Four strictly correlated electrons in an exponential dot

In the continuous plane, four electrons have a density ρ ∝ exp(−2r). Pairs at distance d repel with w = exp(−d/5)/d. V is the least mean repulsion of any plan, a joint distribution of the 4 positions with density ρ.

Bounds on V are rounded outwards (lower ones down, upper ones up), and percentages come from the printed numbers.

A first bound uses only ∫r²ρ = 4·1.5 = 6. As Σ_{i<j} d² = 4Σ|r_i|² − |Σr_i|², the mean d² of the 6 pairs is at most (2/3)·6 = 4, and since w is falling and convex in d², V is at least 6 times w at that d²: V ≥ 2.01.

Upper bounds. The mean number N(r) within r is 1, 2, … at r = 0.481, 0.839, 1.35. Cut ρ into 1600 thin annuli of equal weight, deal them into 400 equally likely configurations, optimize each one's angles and rotate it at random. Placing electrons at N(r) = t, 1 + t, 2 + t, … for 0 < t < 1 gives V ≤ 3.15919, the zigzag t, 2 − t, 2 + t, 4 − t gives 3.05944, and annealing the deal gives 3.03868 (6 s).

Lower bounds. Suppose w ≥ g = u(r) + u(r′) + Σ_{l≤L} K_l(r, r′) cos lθ at all radii and mutual angles θ, where each kernel K_l is positive semidefinite. Summed over all pairs and self-pairs, its term is a sum of squared multipole moments, which average at least those of ρ (zero for l > 0). So V ≥ 3∫ρu + ½∬ρρK₀ − ½Σ∫ρK_l(r, r). A semidefinite program finds g in 18 radial splines, and interval arithmetic checks it everywhere, lowering it slightly where needed. Gaps to the best plan are relative to its repulsion:
L | unknowns | V ≥ | gap | time | g at r = r′ = 0.84
0 | 171 | 2.57455 | 15% | 6 s | 0.425
1 | 342 | 3.03543 | 0.11% | 7 s | 0.638 + 0.254 cos θ
2 | 513 | 3.03828 | 0.013% | 8 s | 0.664 + 0.286 cos θ + 0.019 cos 2θ
3 | 684 | 3.03830 | 0.013% | 10 s | 0.662 + 0.285 cos θ + 0.018 cos 2θ
Terms of g under 0.0005 in size are left out.

So 3.03830 ≤ V ≤ 3.03868. What follows is uncertified.

The bound's derivative approximates the Kantorovich potential v = δV/δρ; a trap −v would balance the repulsion. The last three columns are averages over the best plan, for an electron at r and for the count within r:
r | N(r) | ρ | v − v(2.4) | outward force | distance to nearest neighbour | count's variance
0.18 | 0.20 | 1.8 | 2.28 | 0.88 | 0.95 | 0.16
0.34 | 0.60 | 1.3 | 2.10 | 1.4 | 0.92 | 0.24
0.48 | 1.00 | 0.98 | 1.89 | 1.6 | 0.89 | 0.18
0.62 | 1.41 | 0.74 | 1.66 | 1.6 | 0.92 | 0.24
0.76 | 1.80 | 0.56 | 1.44 | 1.6 | 0.98 | 0.27
0.92 | 2.20 | 0.40 | 1.20 | 1.4 | 1.1 | 0.30
1.1 | 2.58 | 0.28 | 0.964 | 1.2 | 1.1 | 0.25
1.3 | 2.93 | 0.19 | 0.739 | 1.0 | 1.3 | 0.16
1.7 | 3.41 | 0.085 | 0.390 | 0.73 | 1.6 | 0.24
2.4 | 3.81 | 0.021 | 0 | 0.42 | 2.1 | 0.15

How closely the rounded series for g follow w at r = r′ = 0.84:
θ | w | L = 1 | L = 2 | L = 3
15° | 4.365 | 0.883 | 0.957 | 0.953
30° | 2.108 | 0.858 | 0.921 | 0.918
45° | 1.368 | 0.818 | 0.866 | 0.864
60° | 1.006 | 0.765 | 0.798 | 0.796
75° | 0.797 | 0.704 | 0.722 | 0.720
90° | 0.664 | 0.638 | 0.645 | 0.644
105° | 0.575 | 0.572 | 0.574 | 0.573
120° | 0.514 | 0.511 | 0.512 | 0.511
150° | 0.445 | 0.418 | 0.426 | 0.424
180° | 0.425 | 0.384 | 0.397 | 0.395

Each program's dual is a relaxed pair distribution. In any plan 4 + 2⟨Σ_{i<j} cos lθ⟩ is a mean square, but these distributions need to keep it nonnegative only for l ≤ L:
l | L = 1 | L = 2 | L = 3 | plan
1 | 0.5 | 0.5 | 0.5 | 0.5
2 | −1.4 | 0.5 | 0.6 | 0.6
3 | 9 | 6 | 7 | 6
4 | 5 | 5 | 4 | 4
5 | 0.3 | 0.3 | 1.4 | 1.3
6 | 7 | 8 | 6 | 4

Some of the plan's configurations, as radii and angles from the outermost, with their repulsion before rounding:
1.5 at 0°, 0.99 at 124°, 0.96 at 237°, 0.12 at 4°: repulsion 3.12
1.7 at 0°, 1.1 at 142°, 0.72 at 251°, 0.22 at 45°: repulsion 3.09
2.1 at 0°, 0.95 at 147°, 0.67 at 256°, 0.31 at 38°: repulsion 3.02
1.7 at 0°, 1.2 at 170°, 0.51 at 270°, 0.38 at 75°: repulsion 3.07
1.7 at 0°, 1.3 at 179°, 0.45 at 275°, 0.43 at 83°: repulsion 3.07